CH₂⁷⁺ as an isosceles triangle with an apex of 150°: a lower bound from the local energy of a combination of Slater functions

An electron moves around these fixed nuclei, with positions (x, y, z) in bohr:
  1: charge 6 at (0, 0, 0)
  2: charge 1 at (0.052, 0.193, 0)
  3: charge 1 at (0.052, −0.193, 0)
E is the ground-state energy. In atomic units, without the constant repulsion between the nuclei, H = −∇²/2 + V, where V is the sum over the nuclei of −(charge)/(distance from the nucleus). Write Δ for ∇².
A variational calculation with many Gaussians gives E ≈ −26.290 (computed). The task is to prove a lower bound without a basis set.

Terms that are alike share a coefficient, and are written as sums:
  Σ is over all the nuclei
  Σ_A is over nucleus 1
  Σ_B is over nuclei 2 and 3
  Σ_K is over the pairs (1, 2) and (1, 3), 0.20 apart
  Σ_L is over the pair (2, 3), 0.39 apart
Inside a sum, a is the electron's distance from the first nucleus and b from the second. So |∇a| = 1 and Δa = 2/a, and c = ∇a·∇b is the cosine of the angle between the directions to the two nuclei. Also r² = x² + y² + z².

For a positive function P, which may have cusps but no kink across a surface, the local energy of φ = P is
  W = Hφ/φ = V − ΔP/(2P).
For any state ψ, integration by parts gives ⟨ψ|H − W|ψ⟩ = ∫|∇ψ − ψ∇φ/φ|²/2 ≥ 0, so E ≥ inf W (Barta's inequality). If P is a linear combination of fixed functions, W ≥ a given bound is one linear constraint on the coefficients for each point, so the best bound comes from linear programs, and needs no integrals. Only a few constraints are active. Adding a multiple of f to P changes W at the rate ((V − W)f − Δf/2)/P. The sum of these rates, weighted by the active constraints' Lagrange multipliers, is the rate at which the best bound starts to change, so it gives the coefficient's sign. The exception is an f that outgrows P far away, as a negative coefficient would then make P negative. Limits are for ε → 0⁺. Where W diverges, the constraint is that its leading coefficient is not negative, and the rates are those of that coefficient. The rates use the printed coefficients. Multipliers and optimized values are only computed. The multipliers add up to 1, apart from those where W diverges, and negligible ones are left out. “Proved” means that P > 0 and W ≥ the bound were verified for all configurations by interval arithmetic on boxes, with 1/r as a coordinate far away, and with each pole bounded through its coefficient. Proved bounds are rounded down, and the gaps and their percentages come from the bounds and E as printed.

Far away, W tends to −k²/2 if P falls off as exp(−kr), so the bound can only approach E if k ≤ √(−2E) ≈ 7.25. Start with equal orbitals on all the nuclei, P = Σ(exp(−6.4a)). At a nucleus, W has a pole with coefficient 6.4/P minus the charge. For one nucleus of each kind:
  nucleus 1: P ≈ 1.556, coefficient −1.887
  nucleus 2: P ≈ 1.363, coefficient 3.696
A negative pole leaves W unbounded below, so this gives no bound.

Each new term comes from a scan of simple ones, with exponents and constants sized from the variational calculation. Every candidate in turn is added, with all the coefficients roughly optimized, and is set aside if that fails or makes them very large. One of the rest is picked by how close its bound comes to the computed E, with a penalty for a long formula. The other candidates shown are sampled afterwards, favouring those that gain, but leaving out any that beat it or nearly tie. Pairs of the candidates shown are tried too, though some may be skipped. A pair is kept only if it looks clearly better than those tried that include the term picked and have no tiny coefficient. The search also tries dropping a term that it added earlier. These tries are reported only when they are adopted.

Round 1. About 80 candidates are tried for a term βf, including these:
  f = Σ_K(exp(−6.4a)/(0.5 + b)), Δf = Σ_K((−12.8/(a(0.5 + b)) + 40.96/(0.5 + b) − 2/(b(0.5 + b)²) + 12.8c/(0.5 + b)² + 2/(0.5 + b)³) exp(−6.4a)).
  f = Σ_K((b² − a²) exp(−10b)), Δf = Σ_K((20a²/b − 60b − 100a² + 40ac + 100b²) exp(−10b)).
  f = Σ_K((a − b) exp(−6.4a)), Δf = Σ_K((2/a − 12.8(a − b)/a − 2/b + 12.8(c − 1) + 40.96(a − b)) exp(−6.4a)).
  f = Σ_K(exp(−1.28a − 5.12b)), Δf = Σ_K((−2.56/a − 10.24/b + 1.6384(17 + 8c)) exp(−1.28a − 5.12b)).
With all the coefficients optimized again:
  f | best β | bound
  Σ_K(exp(−6.4a)/(0.5 + b)) | 6.3 | −28.9
  Σ_K((b² − a²) exp(−10b)) | −45 | −104.2
  Σ_K((a − b) exp(−6.4a)) | −2.9 | −42.0
  Σ_K(exp(−1.28a − 5.12b)) | −0.93 | −43.6
Keep Σ_K(exp(−6.4a)/(0.5 + b)), so that P = Σ(exp(−6.4a)) + β Σ_K(exp(−6.4a)/(0.5 + b)).
With β = 6, E ≥ −28.9 is proved, which leaves a gap of 2.6 to the computed E.
At the optimum, the active constraint is:
  (1) (−0.21, 0, 0), 0.21 from nucleus 1: multiplier 1

Round 2. About 80 candidates are tried for a term γf, including these:
  f = Σ_K(b² exp(−6.4a)), Δf = Σ_K((6 − 12.8b²/a + 40.96b² − 25.6bc) exp(−6.4a)). It outgrows P far away, so γ ≥ 0.
  f = Σ_K(exp(−6.4b)/(0.2 + a)), Δf = Σ_K((−12.8/(b(0.2 + a)) + 40.96/(0.2 + a) − 2/(a(0.2 + a)²) + 12.8c/(0.2 + a)² + 2/(0.2 + a)³) exp(−6.4b)).
  f = Σ_B(exp(−6.4a)), Δf = Σ_B((40.96 − 12.8/a) exp(−6.4a)).
One more from the sample is left out, because its weighted sum of rates is unreliable.
With all the coefficients optimized again:
  f | rate at (1) | best γ | bound
  Σ_K(b² exp(−6.4a)) | 0.096 | 0.97 | −28.82
  Σ_K(exp(−6.4b)/(0.2 + a)) | −1.9 | −0.36 | −27.41
  Σ_B(exp(−6.4a)) | −0.39 | −0.93 | −27.70
Keep Σ_K(exp(−6.4b)/(0.2 + a)), so that P = Σ(exp(−6.4a)) + β Σ_K(exp(−6.4a)/(0.5 + b)) + γ Σ_K(exp(−6.4b)/(0.2 + a)).
With γ = −0.36 and β = 2.12, E ≥ −27.42 is proved, which leaves a gap of 1.1.
At the optimum, the active constraints are:
  (1) (0.21, 0, 0), 0.21 from nucleus 1: multiplier 0.91
  (2) (0.04, 0.13, 0), 0.064 from nucleus 2: multiplier 0.09

Round 3. So far k = 6.4. Try other values in P = Σ(exp(−ka)) + β Σ_K(exp(−ka)/(0.5 + b)) + γ Σ_K(exp(−kb)/(0.2 + a)), optimizing the coefficients for each:
  k = 5.2: no bound
  k = 5.8: no bound
  k = 6.3: −27.22
  k = 6.4: −27.41
  k = 6.8: −28.28
  k = 7.2: −29.54
Keep k = 6.3, so that P = Σ(exp(−6.3a)) + β Σ_K(exp(−6.3a)/(0.5 + b)) + γ Σ_K(exp(−6.3b)/(0.2 + a)).
With γ = −0.38 and β = 2.4, E ≥ −27.23 is proved, which leaves a gap of 0.94.
At the optimum, the active constraints are:
  (1) (0.21, 0, 0), 0.21 from nucleus 1: multiplier 0.91
  (2) (0.06, 0.13, 0), 0.064 from nucleus 2: multiplier 0.09

Round 4. About 70 candidates are tried for a term δf, including these:
  f = x exp(−6.3√(0.1 + r²))/(0.1 + r²), Δf = (−31.5x/((0.1 + r²)√(0.1 + r²)) − 10x/(0.1 + r²)² + 39.69r²x/(0.1 + r²)² + 31.5r²x/((0.1 + r²)²√(0.1 + r²)) + 8r²x/(0.1 + r²)³) exp(−6.3√(0.1 + r²)).
  f = x exp(−6.3√(0.05 + r²))/(0.05 + r²), Δf = (−31.5x/((0.05 + r²)√(0.05 + r²)) − 10x/(0.05 + r²)² + 39.69r²x/(0.05 + r²)² + 31.5r²x/((0.05 + r²)²√(0.05 + r²)) + 8r²x/(0.05 + r²)³) exp(−6.3√(0.05 + r²)).
  f = Σ_K(exp(−3.15a − 6.3b)), Δf = Σ_K((−6.3/a − 12.6/b + 9.9225(5 + 4c)) exp(−3.15a − 6.3b)).
  f = Σ_K((b² − a²) exp(−10b)).
With all the coefficients optimized again:
  f | rates at (1), (2) | weighted sum | best δ | bound
  x exp(−6.3√(0.1 + r²))/(0.1 + r²) | 2.6, 0.63 | 2.4 | 0.021 | −27.17
  x exp(−6.3√(0.05 + r²))/(0.05 + r²) | 6.7, 2.8 | 6.3 | 0.0076 | −27.17
  Σ_K(exp(−3.15a − 6.3b)) | −0.69, 9.6 | 0.24 | 0.21 | −27.19
  Σ_K((b² − a²) exp(−10b)) | 0.16, 0.40 | 0.18 | 1.2 | −27.03
Keep Σ_K((b² − a²) exp(−10b)), so that P = Σ(exp(−6.3a)) + β Σ_K(exp(−6.3a)/(0.5 + b)) + γ Σ_K(exp(−6.3b)/(0.2 + a)) + δ Σ_K((b² − a²) exp(−10b)).
With δ = 1.2, γ = −0.384 and β = 2.5, E ≥ −27.06 is proved, which leaves a gap of 0.77.
At the optimum, the active constraints are:
  (1) (−0.19, 0, 0), 0.19 from nucleus 1: multiplier 0.76
  (2) (0.11, 0.16, 0), 0.067 from nucleus 2: multiplier 0.14
  (3) (0.22, 0, 0), 0.22 from nucleus 1: multiplier 0.1
  (4) (ε, 0, 0), on nucleus 1: the coefficient of 1/ε in W, multiplier 2.2

Round 5. About 70 candidates are tried for a term ηf, including these:
  f = Σ_K(ab exp(−10a − 10b)), Δf = Σ_K((2a/b + 2b/a − 20a(2 + c) − 20b(2 + c) + 2c + 200ab(1 + c)) exp(−10a − 10b)).
  f = Σ_A(a exp(−20a)), Δf = Σ_A((2/a − 80 + 400a) exp(−20a)).
  f = Σ_K(a exp(−6.3b)), Δf = Σ_K((2/a − 12.6a/b + 39.69a − 12.6c) exp(−6.3b)). It outgrows P far away, so η ≥ 0.
  f = Σ_L(ab exp(−10a − 10b)), Δf = Σ_L((2a/b + 2b/a − 20a(2 + c) − 20b(2 + c) + 2c + 200ab(1 + c)) exp(−10a − 10b)).
  f = Σ_L(ab exp(−5a − 5b)), Δf = Σ_L((2a/b + 2b/a − 10a(2 + c) − 10b(2 + c) + 2c + 50ab(1 + c)) exp(−5a − 5b)).
  f = Σ_B(exp(−10a)), Δf = Σ_B((100 − 20/a) exp(−10a)).
With all the coefficients optimized again:
  f | rates at (1), (2), (3), (4) | weighted sum | best η | bound
  Σ_K(ab exp(−10a − 10b)) | −0.0016, 0.0092, 0.0016, −0.0071 | −0.015 | −5.9 | −26.98
  Σ_A(a exp(−20a)) | −0.055, −0.069, −0.065, −0.13 | −0.34 | −0.91 | −26.91
  Σ_K(a exp(−6.3b)) | −0.30, 1.3, −0.23, −0.074 | −0.23 | no gain (meaning under about 1% of what is left to gain)
  Σ_L(ab exp(−10a − 10b)) | −0.0012, −0.0015, 0.0046, −0.00058 | −0.0019 | no gain
  Σ_L(ab exp(−5a − 5b)) | 0.014, −0.13, 0.038, −0.0043 | −0.013 | no gain
  Σ_B(exp(−10a)) | −1.2, 16, −1.5, −0.21 | 0.72 | 0.057 | −27.01
Keep Σ_A(a exp(−20a)), so that P = Σ(exp(−6.3a)) + β Σ_K(exp(−6.3a)/(0.5 + b)) + γ Σ_K(exp(−6.3b)/(0.2 + a)) + δ Σ_K((b² − a²) exp(−10b)) + η Σ_A(a exp(−20a)).
With η = −0.9, δ = 1.7, γ = −0.364 and β = 2.1, E ≥ −26.93 is proved, which leaves a gap of 0.64.
At the optimum, the active constraints are:
  (1) (−0.15, 0, 0), 0.15 from nucleus 1: multiplier 0.89
  (2) (0.057, 0.136, 0), 0.057 from nucleus 2: multiplier 0.09
  (3) (0.07, 0.23, 0), 0.041 from nucleus 2: multiplier 0.02

Round 6. About 70 candidates are tried for a term ζf, including these:
  f = Σ_K(a² exp(−6.3b)), Δf = Σ_K((6 − 12.6a²/b + 39.69a² − 25.2ac) exp(−6.3b)). It outgrows P far away, so ζ ≥ 0.
  f = Σ_A(a² exp(−6.3a)), Δf = Σ_A((6 − 37.8a + 39.69a²) exp(−6.3a)). It outgrows P far away, so ζ ≥ 0.
  f = Σ_B(a³ exp(−6.3a)), Δf = Σ_B((12a − 50.4a² + 39.69a³) exp(−6.3a)). It outgrows P far away, so ζ ≥ 0.
  f = Σ_A(a exp(−10a)), Δf = Σ_A((2/a − 40 + 100a) exp(−10a)).
  f = x² exp(−10√(0.05 + r²)), Δf = (2 + 100r²x²/(0.05 + r²) + 10r²x²/((0.05 + r²)√(0.05 + r²)) − 70x²/√(0.05 + r²)) exp(−10√(0.05 + r²)).
  f = Σ_K(exp(−3.15a − 6.3b)).
With all the coefficients optimized again:
  f | rates at (1), (2), (3) | weighted sum | best ζ | bound
  Σ_K(a² exp(−6.3b)) | −0.28, −0.94, 2.8 | −0.28 | no gain
  Σ_A(a² exp(−6.3a)) | −0.17, −0.19, −0.14 | −0.17 | no gain
  Σ_B(a³ exp(−6.3a)) | −0.081, −0.12, −0.16 | −0.086 | no gain
  Σ_A(a exp(−10a)) | 0.25, 0.063, −0.12 | 0.23 | 0.82 | −26.77
  x² exp(−10√(0.05 + r²)) | 0.027, −0.018, −0.017 | 0.022 | 1.5 | −26.89
  Σ_K(exp(−3.15a − 6.3b)) | −1.4, 13, 20 | 0.32 | 0.77 | −26.68
Keep Σ_K(exp(−3.15a − 6.3b)), so that P = Σ(exp(−6.3a)) + β Σ_K(exp(−6.3a)/(0.5 + b)) + γ Σ_K(exp(−6.3b)/(0.2 + a)) + δ Σ_K((b² − a²) exp(−10b)) + η Σ_A(a exp(−20a)) + ζ Σ_K(exp(−3.15a − 6.3b)).
With ζ = 0.8, η = −1.8, δ = 1.2, γ = −0.551 and β = 2.152, E ≥ −26.69 is proved, which leaves a gap of 0.40.
At the optimum, the active constraints are:
  (1) (0.25, 0, 0), 0.25 from nucleus 1: multiplier 0.63
  (2) (−0.21, 0, 0), 0.21 from nucleus 1: multiplier 0.12
  (3) (−0.06, 0, 0), 0.060 from nucleus 1: multiplier 0.1
  (4) (0.041, 0.135, 0), 0.059 from nucleus 2: multiplier 0.06
  (5) (−0.01, 0.05, 0), 0.051 from nucleus 1: multiplier 0.06
  (6) (0.07, 0.24, 0), 0.050 from nucleus 2: multiplier 0.03

Round 7. About 70 candidates are tried for a term κf, including these:
  f = Σ_L(exp(−3.15a − 3.15b)/(a + b)), Δf = Σ_L((−6.3/(a(a + b)) − 6.3/(b(a + b)) + 19.845(1 + c)/(a + b) − 2/(a(a + b)²) − 2/(b(a + b)²) + 12.6(1 + c)/(a + b)² + 4(1 + c)/(a + b)³) exp(−3.15a − 3.15b)).
  f = Σ_L((a − b)² exp(−3.15a − 3.15b)), Δf = Σ_L((4(a − b)/a − 6.3(a − b)²/a − 4(a − b)/b − 6.3(a − b)²/b + 4(1 − c) + 19.845(1 + c)(a − b)²) exp(−3.15a − 3.15b)).
  f = Σ_A(a³ exp(−6.3a)), Δf = Σ_A((12a − 50.4a² + 39.69a³) exp(−6.3a)). It outgrows P far away, so κ ≥ 0.
  f = y² exp(−6.3√(0.1 + r²))/(0.1 + r²), Δf = (2/(0.1 + r²) − 44.1y²/((0.1 + r²)√(0.1 + r²)) − 14y²/(0.1 + r²)² + 39.69r²y²/(0.1 + r²)² + 31.5r²y²/((0.1 + r²)²√(0.1 + r²)) + 8r²y²/(0.1 + r²)³) exp(−6.3√(0.1 + r²)).
  f = Σ_K((a + b)² exp(−3.15a − 3.15b)), Δf = Σ_K((4(a + b)/a − 6.3(a + b)²/a + 4(a + b)/b − 6.3(a + b)²/b + 4(1 + c) − 25.2(1 + c)(a + b) + 19.845(1 + c)(a + b)²) exp(−3.15a − 3.15b)). It outgrows P far away, so κ ≥ 0.
  f = r² exp(−6.3√(0.05 + r²)), Δf = (6 + 39.69r⁴/(0.05 + r²) + 6.3r⁴/((0.05 + r²)√(0.05 + r²)) − 44.1r²/√(0.05 + r²)) exp(−6.3√(0.05 + r²)). It outgrows P far away, so κ ≥ 0.
With all the coefficients optimized again:
  f | rates at (1), (2), (3), (4), (5), (6) | weighted sum | best κ | bound
  Σ_L(exp(−3.15a − 3.15b)/(a + b)) | 0.62, −1.3, −6.2, 20, −7.1, 10 | 0.69 | 0.044 | −26.66
  Σ_L((a − b)² exp(−3.15a − 3.15b)) | −0.24, −0.11, −0.16, 0.55, −0.21, 2.5 | −0.085 | −0.60 | −26.65
  Σ_A(a³ exp(−6.3a)) | −0.045, −0.065, −0.044, −0.070, −0.038, −0.072 | −0.049 | no gain
  y² exp(−6.3√(0.1 + r²))/(0.1 + r²) | −0.35, −0.38, −0.28, 0.086, −0.24, 0.52 | −0.29 | −0.29 | −26.60
  Σ_K((a + b)² exp(−3.15a − 3.15b)) | 0.16, −0.041, −2.2, −2.0, −2.4, −2.2 | −0.45 | no gain
  r² exp(−6.3√(0.05 + r²)) | −0.016, −0.070, −0.15, −0.14, −0.15, −0.087 | −0.053 | no gain
Keep y² exp(−6.3√(0.1 + r²))/(0.1 + r²), so that P = Σ(exp(−6.3a)) + β Σ_K(exp(−6.3a)/(0.5 + b)) + γ Σ_K(exp(−6.3b)/(0.2 + a)) + δ Σ_K((b² − a²) exp(−10b)) + η Σ_A(a exp(−20a)) + ζ Σ_K(exp(−3.15a − 6.3b)) + κy² exp(−6.3√(0.1 + r²))/(0.1 + r²).
With κ = −0.29, ζ = 0.8, η = −1.7, δ = 1.17, γ = −0.549 and β = 2.15, E ≥ −26.61 is proved, which leaves a gap of 0.32.

So far, P = Σ(exp(−6.3a)) + 2.15 Σ_K(exp(−6.3a)/(0.5 + b)) − 0.549 Σ_K(exp(−6.3b)/(0.2 + a)) + 1.17 Σ_K((b² − a²) exp(−10b)) − 1.7 Σ_A(a exp(−20a)) + 0.8 Σ_K(exp(−3.15a − 6.3b)) − 0.29y² exp(−6.3√(0.1 + r²))/(0.1 + r²)
gives E ≥ −26.61. The gap is 1.2% of the binding energy, −E.

The search went further. Those steps are left out, as each gained little or was not proved, but they did lead to a better bound. The best one proved is E ≥ −26.59, which leaves a gap of 0.30, and comes from
  P = Σ(exp(−6.3a)) + 2.16 Σ_K(exp(−6.3a)/(0.5 + b)) − 0.618 Σ_K(exp(−6.3b)/(0.2 + a)) + Σ_K((b² − a²) exp(−10b)) − 2 Σ_A(a exp(−20a)) + 1.1 Σ_K(exp(−3.15a − 6.3b)) − 0.3y² exp(−6.3√(0.1 + r²))/(0.1 + r²) − 6 Σ_A(a² exp(−20a)).